Ising chain, with J₁, J₂, J₃, K and h

An infinite chain has spins σ = ±1. The energy is the sum over i of w = J₁σᵢ₋₁σᵢ + J₂σᵢ₋₂σᵢ + J₃σᵢ₋₃σᵢ + Kσᵢ₋₂σᵢ₋₁σᵢ − hσᵢ. Bound the least energy per site, E₀, over all sequences, for (J₁, J₂, J₃, K, h) = (1, 4, 2, 1, 14), (−2, 1, 2, 2, 3) and (3, 5, −5, −3, 2).

A sequence is a walk v → v′ on 8 states, the last three symbols, and w(x) is the cost of appending x. For any function u, u(v′) − u(v) telescopes, so E₀ ≥ min [w + u(v′) − u(v)] over all steps. Any cycle's mean cost is an upper bound, and the best u reaches the minimum mean cycle.

For (1, 4, 2, 1, 14), no step is cheaper than appending + to −−+, so E₀ ≥ 1 − 4 − 2 − 1 − 14 = −20. Let fₖ(v) = min [w + fₖ₋₁(v′)], with f₀ = 0, be the least cost of k steps from v.

v | w(+) | w(−) | f₁ | f₂ | f₃ | f₄
+++ | −6 | 6 | −6 | −12 | −20 | −30
++− | −10 | 10 | −10 | −26 | −36 | −42
+−+ | −16 | 16 | −16 | −26 | −32 | −38
+−− | −16 | 16 | −16 | −36 | −46 | −52
−++ | −10 | 10 | −10 | −16 | −22 | −30
−+− | −14 | 14 | −14 | −30 | −40 | −46
−−+ | −20 | 20 | −20 | −30 | −36 | −42
−−− | −20 | 20 | −20 | −40 | −50 | −56

Cutting the walk into free pieces of k steps gives E₀ ≥ min fₖ/k = −20, −20, −50/3, −14. Karp's algorithm finds the cycle (+++−), which gives E₀ ≤ −15/2, leaving gaps of 45%, 45%, 33%, 24%. Gaps are relative to the full range of the energy per site, from the minimum to the maximum mean cycle, 55/2. Take u = min [fₖ + (15/2)k] over k = 0 to 4. Then no excess Δ = w + u(v′) − u(v) + 15/2 is negative:

v | u | Δ(+) | Δ(−)
+++ | 0 | 3/2 | 0
++− | −27/2 | 0 | 15/2
+−+ | −11 | 0 | 17
+−− | −47/2 | 0 | 39/2
−++ | −5/2 | 0 | 13/2
−+− | −35/2 | 0 | 31/2
−−+ | −15 | 0 | 25
−−− | −55/2 | 0 | 55/2

Δ vanishes along ++− → +−+ → −++ → +++ → ++−, which repeats (+++−), so E₀ = (−K − h)/2 = −15/2. No other cycle ties. A cheapest fault, …(+++−) ++++− (+++−)…, pays 3/2 on +++ → +++. Now vary J₂ alone. As E₀ is concave, certificates at the crossings and limits (not shown) prove the whole table.

a ground state | E₀ | range
(+) | J₂ − 10 | J₂ ≤ 5/2
(+++−) | −15/2 | 5/2 ≤ J₂ ≤ 13/2
(+++−−) | (−18 − 3J₂)/5 | 13/2 ≤ J₂ ≤ 9
(++−−) | −J₂ | J₂ ≥ 9

For (−2, 1, 2, 2, 3), no step is cheaper than appending + to −−+, so E₀ ≥ −2 − 1 − 2 − 2 − 3 = −10.

v | w(+) | w(−) | f₁ | f₂ | f₃ | f₄ | f₅
+++ | 0 | 0 | 0 | 0 | −6 | −10 | −14
++− | 0 | 0 | 0 | −6 | −10 | −14 | −18
+−+ | −6 | 6 | −6 | −10 | −10 | −10 | −16
+−− | 2 | −2 | −2 | −8 | −14 | −18 | −18
−++ | −4 | 4 | −4 | −4 | −4 | −10 | −14
−+− | −4 | 4 | −4 | −10 | −14 | −14 | −14
−−+ | −10 | 10 | −10 | −14 | −14 | −14 | −20
−−− | −2 | 2 | −2 | −12 | −16 | −16 | −16

So E₀ ≥ min fₖ/k = −10, −7, −16/3, −9/2, −4. Karp's algorithm finds the cycle (+++−−−), which gives E₀ ≤ −3, leaving gaps of 84%, 48%, 28%, 18%, 12%. Gaps are relative to the full range, 25/3. Take u = min [fₖ + 3k] over k = 0 to 5. Then no excess Δ = w + u(v′) − u(v) + 3 is negative:

v | u | Δ(+) | Δ(−)
+++ | 0 | 3 | 0
++− | −3 | 2 | 0
+−+ | −4 | 0 | 8
+−− | −6 | 3 | 0
−++ | −1 | 0 | 5
−+− | −5 | 0 | 6
−−+ | −8 | 0 | 16
−−− | −7 | 0 | 5

Δ vanishes along −−− → −−+ → −++ → +++ → ++− → +−− → −−−, which repeats (+++−−−), so E₀ = (J₁ − J₂ − 3J₃)/3 = −3. No other cycle ties. A cheapest fault, …(+++−−−) +++−+++−−− (+++−−−)…, pays 2 on ++− → +−+. Now vary J₂ alone.

a ground state | E₀ | range
(+) | J₂ − 1 | J₂ ≤ −3/2
(+++−) | −5/2 | −3/2 ≤ J₂ ≤ −1/2
(+++−−−) | (−8 − J₂)/3 | −1/2 ≤ J₂ ≤ 13/4
(+++−−) | (−9 − 3J₂)/5 | 13/4 ≤ J₂ ≤ 9/2
(++−−) | −J₂ | J₂ ≥ 9/2

For (3, 5, −5, −3, 2), no step is cheaper than appending + to +−−, so E₀ ≥ −3 − 5 − 5 − 3 − 2 = −18.

v | w(+) | w(−) | f₁ | f₂ | f₃ | f₄
+++ | −2 | 2 | −2 | −4 | −14 | −18
++− | −2 | 2 | −2 | −16 | −20 | −28
+−+ | −6 | 6 | −6 | −14 | −20 | −30
+−− | −18 | 18 | −18 | −22 | −30 | −48
−++ | 8 | −8 | −8 | −10 | −24 | −28
−+− | 8 | −8 | −8 | −26 | −30 | −38
−−+ | 4 | −4 | −4 | −12 | −30 | −34
−−− | −8 | 8 | −8 | −12 | −20 | −38

So E₀ ≥ min fₖ/k = −18, −13, −10, −12. Karp's algorithm finds the cycle (+−−), which gives E₀ ≤ −10, leaving gaps of 44%, 17%, 0, 11%. Gaps are relative to the full range, 18. Take u = min [fₖ + 10k] over k = 0 to 4. Then no excess Δ = w + u(v′) − u(v) + 10 is negative:

v | u | Δ(+) | Δ(−)
+++ | 0 | 8 | 12
++− | 0 | 8 | 4
+−+ | 0 | 4 | 10
+−− | −8 | 0 | 36
−++ | 0 | 18 | 2
−+− | −6 | 24 | 0
−−+ | 0 | 14 | 0
−−− | 0 | 2 | 18

Δ vanishes along +−− → −−+ → −+− → +−−, which repeats (+−−), so E₀ = (3J₃ + 3K + h − J₁ − J₂)/3 = −10. No other cycle ties. A cheapest fault, …(+−−) ++−− (+−−)…, pays 14 on −−+ → −++, 2 on −++ → ++− and 4 on ++− → +−−, or 20 in all. Now vary J₂ alone.

a ground state | E₀ | range
(+) | J₂ − 7 | J₂ ≤ −1
(+−−) | (−25 − J₂)/3 | −1 ≤ J₂ ≤ 25/2
(++−−) | −J₂ | J₂ ≥ 25/2